Temple's inequality for the quantum Blume–Capel model on a tetrahedron

The bonds ⟨ij⟩ are 1–2, 1–3, 1–4, 2–3, 2–4, 3–4. For spins 1, H = Σ J SᵢᶻSⱼᶻ + Σ D (Sᵢᶻ)² − Σ h Sᵢˣ. Enclose the lowest eigenvalue E₀ for
  (a) J = −1; D = 1; h = 4
  (b) J = 1; D = 2; h = 2

Bounds on energies and overlaps are rounded outwards (lower ones down, upper ones up). Percentages come from the rounded numbers as printed.

(a) To avoid roots, write each coefficient as ψ times √2 for every site with Sᶻ = 0. No off-diagonal element is positive, so by Perron–Frobenius some ground state is nonnegative and has every symmetry. Up to the site permutations (1 2 3 4) and (1 2), and flipping all spins, the amplitudes (with their weights) are ψ₁ on ↑↑↑↑ (2), ψ₂ on ↑↑↑0 (16), ψ₃ on ↑↑↑↓ (8), ψ₄ on ↑↑00 (48), ψ₅ on ↑↑0↓ (48), ψ₆ on ↑↑↓↓ (6), ψ₇ on ↑000 (64), ψ₈ on ↑00↓ (48), ψ₉ on 0000 (16). The weight w counts the configurations that share an amplitude, times 2 for each site with Sᶻ = 0. H is symmetric for the squared norm Σ wψ², and ⟨H⟩ = Σ wψ(Hψ)/Σ wψ². On the amplitudes, H acts as
  (Hψ)₁ = −2ψ₁ − 16ψ₂
  (Hψ)₂ = −2ψ₁ − 2ψ₃ − 12ψ₄
  (Hψ)₃ = −4ψ₂ + 4ψ₃ − 12ψ₅
  (Hψ)₄ = −4ψ₂ + ψ₄ − 4ψ₅ − 8ψ₇
  (Hψ)₅ = −2ψ₃ − 4ψ₄ + 4ψ₅ − 2ψ₆ − 8ψ₈
  (Hψ)₆ = −16ψ₅ + 6ψ₆
  (Hψ)₇ = −6ψ₄ + ψ₇ − 6ψ₈ − 4ψ₉
  (Hψ)₈ = −8ψ₅ − 8ψ₇ + 3ψ₈
  (Hψ)₉ = −16ψ₇

Delete row and column 4. What is left maps (2, 1, 2, 2, 2, 3, 3, 4) to (−20, −8, −20, −24, −20, −31, −31, −48), so none of its levels is below the smallest entry-by-entry ratio of the second vector to the first (Barta). By interlacing, the second level of these equations is at least β = −12. Then ⟨(H − E₀)(H − β)⟩ ≥ 0 gives E₀ ≥ ⟨H⟩ − σ²/(β − ⟨H⟩), for a state of variance σ² with ⟨H⟩ < β (Temple), while E₀ ≤ ⟨H⟩.

ψ = (4, 3, 2, 3, 2, 1, 3, 2, 3) has Hψ = (−56, −48, −28, −41, −26, −26, −39, −34, −48), and
  ⟨ψ|ψ⟩ = 32 + 144 + 32 + 432 + 192 + 6 + 576 + 192 + 144 = 1750
  ⟨ψ|Hψ⟩ = −448 − 2304 − 448 − 5904 − 2496 − 156 − 7488 − 3264 − 2304 = −24812
  ⟨Hψ|Hψ⟩ = 6272 + 36864 + 6272 + 80688 + 32448 + 4056 + 97344 + 55488 + 36864 = 356296
So ⟨H⟩ = −24812/1750 ≤ −14.1782 and σ² = 356296/1750 − (24812/1750)² ≈ 2.5739. In terms of the three sums, Temple's bound is (β⟨ψ|Hψ⟩ − ⟨Hψ|Hψ⟩)/(β⟨ψ|ψ⟩ − ⟨ψ|Hψ⟩), so E₀ ≥ [−12·(−24812) − 356296]/[−12·1750 + 24812] ≥ −15.3600.

ψ = (14, 11, 7, 10, 7, 5, 10, 8, 11) has Hψ = (−204, −162, −100, −142, −100, −82, −142, −112, −160), and
  ⟨ψ|ψ⟩ = 392 + 1936 + 392 + 4800 + 2352 + 150 + 6400 + 3072 + 1936 = 21430
  ⟨ψ|Hψ⟩ = −5712 − 28512 − 5600 − 68160 − 33600 − 2460 − 90880 − 43008 − 28160 = −306092
  ⟨Hψ|Hψ⟩ = 83232 + 419904 + 80000 + 967872 + 480000 + 40344 + 1290496 + 602112 + 409600 = 4373560
So ⟨H⟩ = −306092/21430 ≤ −14.2833 and σ² = 4373560/21430 − (306092/21430)² ≈ 0.0720. Then E₀ ≥ [−12·(−306092) − 4373560]/[−12·21430 + 306092] ≥ −14.3149. This state's squared overlap with the ground state is at least (β − ⟨H⟩)/(β − E₀) (Eckart), and so by the lower bound at least 0.986.

Hence −14.3149 ≤ E₀ ≤ −14.2833, a gap of 0.26% of the trial energy's depth below the best unsymmetrized configuration (at −2). Numerically (uncertified) E₀ ≈ −14.2884, so the lower bound has 84% of the slack.

(b) Now
  (Hψ)₁ = 14ψ₁ − 8ψ₂
  (Hψ)₂ = −ψ₁ + 9ψ₂ − ψ₃ − 6ψ₄
  (Hψ)₃ = −2ψ₂ + 8ψ₃ − 6ψ₅
  (Hψ)₄ = −2ψ₂ + 5ψ₄ − 2ψ₅ − 4ψ₇
  (Hψ)₅ = −ψ₃ − 2ψ₄ + 5ψ₅ − ψ₆ − 4ψ₈
  (Hψ)₆ = −8ψ₅ + 6ψ₆
  (Hψ)₇ = −3ψ₄ + 2ψ₇ − 3ψ₈ − 2ψ₉
  (Hψ)₈ = −4ψ₅ − 4ψ₇ + 3ψ₈
  (Hψ)₉ = −8ψ₇

Delete row and column 7. What is left maps (1, 1, 2, 1, 2, 2, 2, 1) to (6, 0, 2, −1, −4, −4, −2, 0), so β = −2.

ψ = (0, 1, 1, 1, 1, 1, 3, 2, 4) has Hψ = (−8, 2, 0, −11, −7, −2, −11, −10, −24), and
  ⟨ψ|ψ⟩ = 16 + 8 + 48 + 48 + 6 + 576 + 192 + 256 = 1150
  ⟨ψ|Hψ⟩ = 32 − 528 − 336 − 12 − 2112 − 960 − 1536 = −5452
  ⟨Hψ|Hψ⟩ = 128 + 64 + 5808 + 2352 + 24 + 7744 + 4800 + 9216 = 30136
So ⟨H⟩ = −5452/1150 = −2726/575 ≤ −4.7408 and σ² = 30136/1150 − (5452/1150)² ≈ 3.7294. Then E₀ ≥ [−2·(−5452) − 30136]/[−2·1150 + 5452] = −1202/197 ≥ −6.1016.

ψ = (1, 2, 2, 4, 3, 2, 7, 5, 11) has Hψ = (−2, −9, −6, −18, −17, −12, −35, −25, −56), and
  ⟨ψ|ψ⟩ = 2 + 64 + 32 + 768 + 432 + 24 + 3136 + 1200 + 1936 = 7594
  ⟨ψ|Hψ⟩ = −4 − 288 − 96 − 3456 − 2448 − 144 − 15680 − 6000 − 9856 = −37972
  ⟨Hψ|Hψ⟩ = 8 + 1296 + 288 + 15552 + 13872 + 864 + 78400 + 30000 + 50176 = 190456
So ⟨H⟩ = −37972/7594 ≤ −5.0002 and σ² = 190456/7594 − (37972/7594)² ≈ 0.0772. Then E₀ ≥ [−2·(−37972) − 190456]/[−2·7594 + 37972] = −7157/1424 ≥ −5.0260. This state's squared overlap with the ground state is at least 0.991.

Hence −5.0260 ≤ E₀ ≤ −5.0002, a gap of 0.52% of the trial energy's depth below the best unsymmetrized configuration (at 0). Numerically E₀ ≈ −5.0079, so the lower bound has 70% of the slack.